Order of two Bloch levels at M in a tetragonal lattice with space group P4₂22

A particle in the infinite continuum has H = −∇² + V, with

V = −0.5 C₁ + 0.4 C₂ + C₃ − 0.3 C₄
C₁ = cos x + cos y
C₂ = cos x cos z − cos y cos z
C₃ = sin x sin y sin z
C₄ = cos 2x + cos 2y

The coordinates are the phases bᵢ·r of the cell's reciprocal basis, so ∇² = ∂x² + ∂y² + 1.5∂z², with energies in units of ħ²b₁²/2m. Reciprocal vectors G = (h, j, l) have integer entries, and |G|² = h² + j² + 1.5l².

At Bloch vector k = (1/2, 1/2, 0), sector A is even under (x, y, z) → (−y, −x, −z + π), and odd under (−x, y, −z). Sector B is even under (−x, y, −z) and (−y, x, z + π). Bound their lowest levels, E_A and E_B, and Δ = E_B − E_A.

Bounds are rounded outwards (lower ones down, upper ones up), and each term in a sum's upper bound is rounded up. Percentages and bounds on Δ come from the printed numbers.

Term by term V ≥ −(0.5×2 + 0.4×2 + 1×1 + 0.3×2) = −3.4, and subdividing the cell proves V ≥ v = −1.61.

Sector A has symmetrized waves of kinetic energy 0.5, 2, 2.5, …, of which seven are needed.

function | kinetic energy t | mean square
f₁ = sin(x/2) sin(y/2) | 0.5 | 1/4
f₂ = cos(x/2) cos(y/2) sin z | 2 | 1/8
f₃ = sin(3x/2) sin(y/2) + sin(x/2) sin(3y/2) | 2.5 | 1/2
f₄ = sin(3x/2) sin(y/2) cos z − sin(x/2) sin(3y/2) cos z | 4 | 1/4
f₅ = cos(3x/2) cos(y/2) sin z + cos(x/2) cos(3y/2) sin z | 4 | 1/4
f₆ = cos(3x/2) cos(3y/2) sin z | 6 | 1/8
f₇ = sin(5x/2) sin(y/2) + sin(x/2) sin(5y/2) | 6.5 | 1/2

C₁f₁ = −f₁ + (1/2) f₃
C₂f₁ = (1/2) f₄
C₃f₁ = (1/4) f₂ − (1/4) f₅ + (1/4) f₆
C₄f₁ = −(1/2) f₃ + (1/2) f₇
Vf₁ = 0.5 f₁ + 0.25 f₂ − 0.1 f₃ + 0.2 f₄ − 0.25 f₅ + 0.25 f₆ − 0.15 f₇

So f₁ has energy θ = 0.5 + 0.5 = 1, and squared couplings (after normalization) w₂ = 0.25²/2 = 0.03125, w₃ = 0.1²×2 = 0.02, w₄ = 0.2² = 0.04, w₅ = 0.25² = 0.0625, w₆ = 0.25²/2 = 0.03125 and w₇ = 0.15²×2 = 0.045. W = V − v is nonnegative with mean 2.11 in f₁, so Cauchy–Schwarz gives W ≥ |Wf₁⟩⟨Wf₁|/⟨f₁, Wf₁⟩ (Aronszajn). This rank-one term lifts the lowest level of −∇² + v from −1.11 to at least E, for any E between that and the next level, 0.39, at which Σ w/(t + v − E) ≤ 2.11²/(E + 1.11) − 2.11. At E = 0.35 the left side is 0.03125/0.04 + 0.02/0.54 + 0.1025/2.04 + 0.03125/4.04 + 0.045/4.54 ≤ 0.782 + 0.038 + 0.051 + 0.008 + 0.010 = 0.889 and the right is at least 0.939, so E_A ≥ 0.35. V averages −0.5 in f₂, so f₁ + u f₂ has energy (1 + 0.25 u + 0.75 u²)/(1 + 0.5 u²), and u = −0.45 gives E_A ≤ 0.95.

Sector B starts at t = 0.5, 2, 2.5, …, of which seven are needed.

function | t | mean square
g₁ = cos(x/2) cos(y/2) | 0.5 | 1/4
g₂ = sin(x/2) sin(y/2) sin z | 2 | 1/8
g₃ = cos(3x/2) cos(y/2) + cos(x/2) cos(3y/2) | 2.5 | 1/2
g₄ = cos(3x/2) cos(y/2) cos z − cos(x/2) cos(3y/2) cos z | 4 | 1/4
g₅ = sin(3x/2) sin(y/2) sin z + sin(x/2) sin(3y/2) sin z | 4 | 1/4
g₆ = sin(3x/2) sin(3y/2) sin z | 6 | 1/8
g₇ = cos(5x/2) cos(y/2) + cos(x/2) cos(5y/2) | 6.5 | 1/2

C₁g₁ = g₁ + (1/2) g₃
C₂g₁ = (1/2) g₄
C₃g₁ = (1/4) g₂ + (1/4) g₅ + (1/4) g₆
C₄g₁ = (1/2) g₃ + (1/2) g₇
Vg₁ = −0.5 g₁ + 0.25 g₂ − 0.4 g₃ + 0.2 g₄ + 0.25 g₅ + 0.25 g₆ − 0.15 g₇

Here θ = 0.5 − 0.5 = 0, and w₂ = 0.25²/2 = 0.03125, w₃ = 0.4²×2 = 0.32, w₄ = 0.2² = 0.04, w₅ = 0.25² = 0.0625, w₆ = 0.25²/2 = 0.03125 and w₇ = 0.15²×2 = 0.045. Now W has mean 1.11, and E = −0.29 lies between −1.11 and 0.39. The sum is 0.03125/0.68 + 0.32/1.18 + 0.1025/2.68 + 0.03125/4.68 + 0.045/5.18 ≤ 0.046 + 0.272 + 0.039 + 0.007 + 0.009 = 0.373, against 1.11²/0.82 − 1.11 ≥ 0.392, so E_B ≥ −0.29. V averages −0.25 in g₃, so g₁ + u g₃ has energy (−1.6 u + 4.5 u²)/(1 + 2 u²), and u = 0.17 gives E_B ≤ −0.13.

So far −1.24 ≤ Δ ≤ −0.48, which already puts B lower. Now let P project on a sector's n functions of least kinetic energy, listed above or not. Ritz's upper bound ignores the rest. Schur's lower bound keeps the couplings to them, but lowers V to −1.61 among them. Aronszajn's lowers W = V + 1.61 ≥ 0 to WP(PWP)⁻¹PW, and also bounds the second level, which Temple's inequality needs.

sector | n | Ritz (upper) | Schur | Aronszajn | Temple | (upper − best lower)/splitting | time
A | 1 | 1.00 | 0.33 | 0.35 | no bound | 61% | 5 ms
A | 3 | 0.919 | 0.860 | 0.863 | 0.492 | 5.3% | 5 ms
A | 7 | 0.899 | 0.883 | 0.884 | 0.754 | 1.4% | 6 ms
A | 16 | 0.88842 | 0.88792 | 0.88793 | 0.87884 | 0.046% | 6 ms
A | 37 | 0.8880080 | 0.8880042 | 0.8880042 | 0.8878633 | 0.00036% | 10 ms
B | 1 | 0.00 | −0.36 | −0.28 | −1.27 | 26% | 5 ms
B | 3 | −0.139 | −0.194 | −0.190 | −0.236 | 4.8% | 5 ms
B | 7 | −0.164 | −0.179 | −0.179 | −0.200 | 1.4% | 6 ms
B | 16 | −0.17597 | −0.17627 | −0.17627 | −0.17751 | 0.028% | 6 ms
B | 37 | −0.1762333 | −0.1762369 | −0.1762369 | −0.1762640 | 0.00034% | 9 ms

Hence −1.0642449 ≤ Δ ≤ −1.0642375, and B is lower. Among all the levels at this k (uncertified), E_A is band 4 and E_B is band 1.

First-order perturbation theory gives Δ = −1. Second order gives 1 − 0.03125/1.5 − 0.02/2 − 0.1025/3.5 − 0.03125/5.5 − 0.045/6 ≈ 0.9267 for A, which is provably too high, by about 3.6% of |Δ|. For B it gives 0 − 0.03125/1.5 − 0.32/2 − 0.1025/3.5 − 0.03125/5.5 − 0.045/6 ≈ −0.2233, which is provably too low, by about 4.4% of |Δ|.

Against E_B ≈ −0.17624, at n = 7 the Ritz value, −0.16465, is 0.01159 too high and the Schur bound, −0.17898, is 0.00274 too low. The omitted part of the state has mean kinetic energy 6.8 and mean potential −0.4 (uncertified), where the bound assumes −1.61. Giving every omitted function the least of their kinetic energies, 6.5, makes the Schur bound −0.17985, which multiplies its error by 1.3. Using the floor −3.4 instead makes the Schur bound −0.18647, which multiplies its error by 3.7.